The hyperfine ground state of a trapped electron with 54 nuclei

A spin 1/2, S₁, has H = Σ A S₁·I (model values, MHz) with 6 × ³⁵Cl (I = 3/2, A = 60), 8 × ¹⁹F (I = 1/2, A = 50), 8 × ¹⁹F (I = 1/2, A = 15), 8 × ¹⁹F (I = 1/2, A = 10), 12 × ³⁹K (I = 3/2, A = 6) and 12 × ²³Na (I = 3/2, A = 2). Bound the lowest energy E₀.

Bounds are rounded outwards (lower ones down, upper ones up), term by term in the sums for δ. Errors come from the printed bounds.

E₀ is at least the sum of the minima of H's parts, and for spins a ≤ b a dot product lies between −a(b+1) and ab. Nucleus by nucleus, E₀ ≥ −6×60×(1/2)×(3/2 + 1) − 8×50×(1/2)×(1/2 + 1) − 8×15×(1/2)×(1/2 + 1) − 8×10×(1/2)×(1/2 + 1) − 12×6×(1/2)×(3/2 + 1) − 12×2×(1/2)×(3/2 + 1) = −1020.

Call the groups' total spins S₂ to S₇. A star of bonds has no sign problem, so by Perron–Frobenius the ground state has each at its largest size, K = 6×3/2 = 9 for S₂, 8×1/2 = 4 for S₃, 8×1/2 = 4 for S₄, 8×1/2 = 4 for S₅, 12×3/2 = 18 for S₆ and 12×3/2 = 18 for S₇. Lieb–Mattis gives its total spin, S = |9 + 4 + 4 + 4 + 18 + 18 − 1/2| = 113/2. The collinear state gives E₀ ≤ −(1/2)×(60×9 + 50×4 + 15×4 + 10×4 + 6×18 + 2×18) = −492, and group by group E₀ ≥ −60×(1/2)×(9 + 1) − 50×(1/2)×(4 + 1) − 15×(1/2)×(4 + 1) − 10×(1/2)×(4 + 1) − 6×(1/2)×(18 + 1) − 2×(1/2)×(18 + 1) = −563.5.

Slice the couplings into nested layers, each with one coupling to a sum of spins S(…):
  10 S₁·S₂ ≥ −10×(1/2)×(9 + 1) = −50
  35 S₁·S(2,3) ≥ −35×(1/2)×(13 + 1) = −245
  5 S₁·S(2,3,4) ≥ −5×(1/2)×(17 + 1) = −45
  4 S₁·S(2,3,4,5) ≥ −4×(1/2)×(21 + 1) = −44
  4 S₁·S(2…6) ≥ −4×(1/2)×(39 + 1) = −80
  2 S₁·S(2…7) ≥ −2×(1/2)×(57 + 1) = −58
So E₀ ≥ −522.

For spin 1/2 and A > 0 the ground state has every group up and the central spin down, mixed with single flip-flops. Its energy is −ΣAK/2 − δ, where the secular equation reads δ = Σ A²K/(2ΣAK + 2δ − A). Here 2ΣAK = 1968 and A²K = 60²×9 = 32400, 50²×4 = 10000, 15²×4 = 900, 10²×4 = 400, 6²×18 = 648, 2²×18 = 72. The right side falls with δ, so upper and lower bounds alternate, starting from half the largest A:
  δ ≤ 30 gives δ ≥ 32400/1968 + 10000/1978 + 900/2013 + 400/2018 + 648/2022 + 72/2026 ≥ 16.46 + 5.05 + 0.44 + 0.19 + 0.32 + 0.03 = 22.49
  δ ≥ 22.49 gives δ ≤ 32400/1952.98 + 10000/1962.98 + 900/1997.98 + 400/2002.98 + 648/2006.98 + 72/2010.98 ≤ 16.6 + 5.1 + 0.46 + 0.2 + 0.33 + 0.04 = 22.73
  δ ≤ 22.73 gives δ ≥ 32400/1953.46 + 10000/1963.46 + 900/1998.46 + 400/2003.46 + 648/2007.46 + 72/2011.46 ≥ 16.585 + 5.093 + 0.45 + 0.199 + 0.322 + 0.035 = 22.684
  δ ≥ 22.684 gives δ ≤ 32400/1953.368 + 10000/1963.368 + 900/1998.368 + 400/2003.368 + 648/2007.368 + 72/2011.368 ≤ 16.587 + 5.094 + 0.451 + 0.2 + 0.323 + 0.036 = 22.691
So E₀ ≥ −(1968/4 + 22.691) = −514.691, and E₀ ≤ −514.684.

From above, couple spins of sizes a and b to c (a ⊗ b → c), step by step. In a coupled state Sᵢ acts as gᵢS(X) (projection theorem), with g = 1 at first. Joining X to Y adds the energy G times the product S(X)·S(Y), where G = Σ A gᵢgⱼ over the bonds between them:
  Align S(2,3) to 13: g = 4/13 for spin 4 and 9/13 for spin 9.
  Align S(4,5,6,7) to 44: g = 1/11 for spin 4 and 9/22 for spin 18.
  S₁ with S(2,3), 1/2 ⊗ 13 → 25/2: product (168.75 − 0.75 − 182)/2 = −7, G = 60×(9/13) + 50×(4/13) = 740/13, energy −5180/13; g scales by (0.75 − 7)/168.75 = −1/27 and 28/27.
  S(1,2,3) with S(4,5,6,7), 25/2 ⊗ 44 → 113/2: product (3248.75 − 168.75 − 1980)/2 = 550, G = 15×(−1/27)×(1/11) + 10×(−1/27)×(1/11) + 6×(−1/27)×(9/22) + 2×(−1/27)×(9/22) = −61/297, energy −3050/27.
So E₀ ≤ −5180/13 − 3050/27 < −511.42, with S = 113/2.

Diagonalizing 7 states certifies −514.6886 ≤ E₀ ≤ −514.6885 MHz. Measured from the upper end, and relative to the 22.6885 that it gains below the collinear state, the errors are 2227% for nuclei, 215% for groups, 32% for layers, 0.011% for δ's lower bound on E₀ and 14% for the coupled state. At total Sᶻ = 113/2, ⟨Sᶻ⟩ ≈ −0.477 for S₁, 8.983 for S₂, 3.995 for S₃, 4.000 for S₄, 4.000 for S₅, 18.000 for S₆ and 18.000 for S₇, which add up to it apart from rounding.